Pairing of 23 active spin-½ fermions in an evenly spaced ladder of 6-fold levels: quasi-spin bounds

The model keeps six levels at ε = 0, 1, 2, 3, 4, 5 (in model units), with room for 3, 3, 3, 3, 3, 3 time-reversed pairs. Of the 23 spin-½ fermions, one in level 4 stays unpaired (seniority 1), and its fixed energy 3 is left out. With p_j pairs in level j, and S₊ = Σ S_j₊ creating a pair in any state,
H = 2 p₂ + 4 p₃ + 6 p₄ + 8 p₅ + 10 p₆ − G S₊S₋, G = 0.5.
Bound the lowest energy E in this sector.

Bounds are rounded outwards (lower ones down, upper ones up), and the terms that go into them to the safe side. Gaps come from the printed numbers, unless stated otherwise.

Blocking leaves Ω = 3, 3, 3, 2, 3, 3 places for 11 pairs. The levels are quasi-spins 3/2, 3/2, 3/2, 1, 3/2, 3/2, with S_j₊S_j₋ = p_j(Ω_j − p_j + 1). The Fermi sea p = (3, 3, 3, 2, 0, 0) gives E ≤ 30 − 0.5·(3·1 + 3·1 + 3·1 + 2·1) = 24.5. The total quasi-spin is ≤ 17/2, so its Casimir gives S₊S₋ ≤ 11·7 = 77 and E ≥ 30 − 0.5·77 = −8.5. The state φ that attains 77 fills each level to 11/17, and has energy (11/17)·84 − 38.5 ≤ 15.86.

Schur complement. The state φ draws 11 of 17 places without replacement, so its energy variance is (11·6/16)·[624/17 − (84/17)²] ≤ 50.699. Orthogonal to φ the quasi-spin is ≤ 15/2, so S₊S₋ ≤ 10·6 and H ≥ 30 − 0.5·60 = 0. With φ's energy rounded down, the lower root of (15.852 − E)(0 − E) = 50.699 gives E ≥ −2.73.

Pair vibrations (RPA). Close the lowest four levels, with eleven pairs and energy 30. Let b = S_j₋/√Ω_j above and S_j₊/√Ω_j below. Then b†b is at most the number of excitations and [b, b†] ≤ 1, so Bogoliubov's sum of squares for true bosons, if stable, still bounds H from below. Give the bosons the coupling 0.12, and bound the other 0.38 of G by the Casimir. The modes solve
3/z + 3/(z − 2) + 3/(z − 4) + 2/(z − 6) + 3/(8 − z) + 3/(10 − z) = 1/0.12.
At z = 6.678 the left side is at most 0.4493 + 0.6413 + 1.1203 + 2.9499 + 2.2693 + 0.9031 < 1/0.12, so this chemical potential is stable, and the roots below that are ≤ 0.285, 2.353, 4.472 and 6.678. Their shifts from the closed levels give the zero-point energy, so E ≥ 30 − (0.285 − 0) − (2.353 − 2) − (4.472 − 4) − (6.678 − 6) − 0.38·77 ≥ −1.05.

Two-level pieces. Write H as a sum of five pieces, each with one step of the spectrum and a share of G, so that E is at least the sum of their minima. With q pairs above level k, a piece is tridiagonal in q, for two quasi-spins that Perron–Frobenius makes maximal.
k | piece | quasi-spins | q | lowest ≥
1 | 2 q − 0.03 S₊S₋ | 3/2, 7 | 8 to 11 | 14.159
2 | 2 q − 0.1 S₊S₋ | 3, 11/2 | 5 to 11 | 4.710
3 | 2 q − 0.13 S₊S₋ | 9/2, 4 | 2 to 8 | −1.510
4 | 2 q − 0.14 S₊S₋ | 11/2, 3 | 0 to 6 | −4.702
5 | 2 q − 0.1 S₊S₋ | 7, 3/2 | 0 to 3 | −5.334
Piece 1 has diagonal (14.23, 16.26, 18.41, 20.68) and off-diagonal −0.03·(√162, √200, √132). Shifted by −14.159, its pivots are 0.0710, 0.0475, 0.460, 6.3 > 0.
Piece 2 has diagonal (5.9, 7.4, 9.3, 11.6, 14.3, 17.4, 20.9) and off-diagonal −0.1·(√216, √350, √384, 18, √200, √66). Shifted by −4.710, its pivots are 1.19, 0.875, 0.589, 0.375, 0.954, 10.6, 16 > 0.
Piece 5 has diagonal (−4.4, −3.3, −1.8, 0.1) and off-diagonal −0.1·(√132, √200, √162). Shifted by 5.334, its pivots are 0.934, 0.621, 0.312, 0.24 > 0.
Summing all five, E ≥ 7.32.

Barta. No off-diagonal element of H is positive, so E is at least the least local energy Hψ/ψ of any ψ > 0. With the amplitude Π x_j^p_j on each placement of the 11 pairs, Hψ/ψ = Σ 2ε_j p_j − G[11 + (Σ p_j/x_j)(Σ (Ω_j − p_j) x_j)]. For x = 1, 0.86, 0.73, 0.59, 0.43, 0.35, the five lowest of the 301 fillings p and the highest are
(3, 3, 3, 2, 0, 0): 30 − 0.5·(11 + 13.988·2.34) ≥ 8.13
(3, 0, 0, 2, 3, 3): 66 − 0.5·(11 + 21.939·4.77) ≥ 8.17
(0, 0, 3, 2, 3, 3): 78 − 0.5·(11 + 23.048·5.58) ≥ 8.19
(3, 3, 3, 0, 2, 0): 34 − 0.5·(11 + 15.25·2.66) ≥ 8.21
(3, 3, 3, 1, 1, 0): 32 − 0.5·(11 + 14.619·2.5) ≥ 8.22
(0, 3, 3, 2, 0, 3): 60 − 0.5·(11 + 19.56·4.29) ≥ 12.54
So E ≥ 8.13.

The projected BCS state (S₁₊ + 0.83 S₂₊ + 0.66 S₃₊ + 0.52 S₄₊ + 0.4 S₅₊ + 0.3 S₆₊)¹¹|blocked⟩/11! has a squared norm of about 0.247, the t¹¹ coefficient of (1 + t)³ (1 + 0.6889 t)³ (1 + 0.4356 t)³ (1 + 0.2704 t)² (1 + 0.16 t)³ (1 + 0.09 t)³. It has ⟨p⟩ ≈ 2.61, 2.46, 2.21, 1.25, 1.46, 1.01 and, from unrounded values, Σ 2ε_j⟨p_j⟩ ≤ 43.0807 and ⟨S₊S₋⟩ ≥ 66.0348, so E ≤ 43.0807 − 0.5·66.0348 ≤ 10.064. Barta's least and greatest local energies Hψ/ψ for a converged ψ > 0 (301 components, 20 ms) give 10.049 ≤ E ≤ 10.050, with ⟨p⟩ ≈ 2.61, 2.46, 2.22, 1.25, 1.44, 1.03. That upper bound is a gain of 14.45 on the sea, of which this projected state misses 0.097%.

The column G = 0.5 gives the gap from each lower bound above to 10.050, as a share of that gain. The other two use their own gains, and retuned, unrounded bounds.
method | G = 0.125 | G = 0.5 | G = 2 | time
Casimir | 2272% | 128% | 21% | <1 ms
Schur | 2261% | 88% | 2.1% | <1 ms
bosons | 88% | 77% | 14% | 0.2 s
two-level pieces | 286% | 19% | 0.81% | 90 ms
Barta | 240% | 13% | 0.53% | 60 ms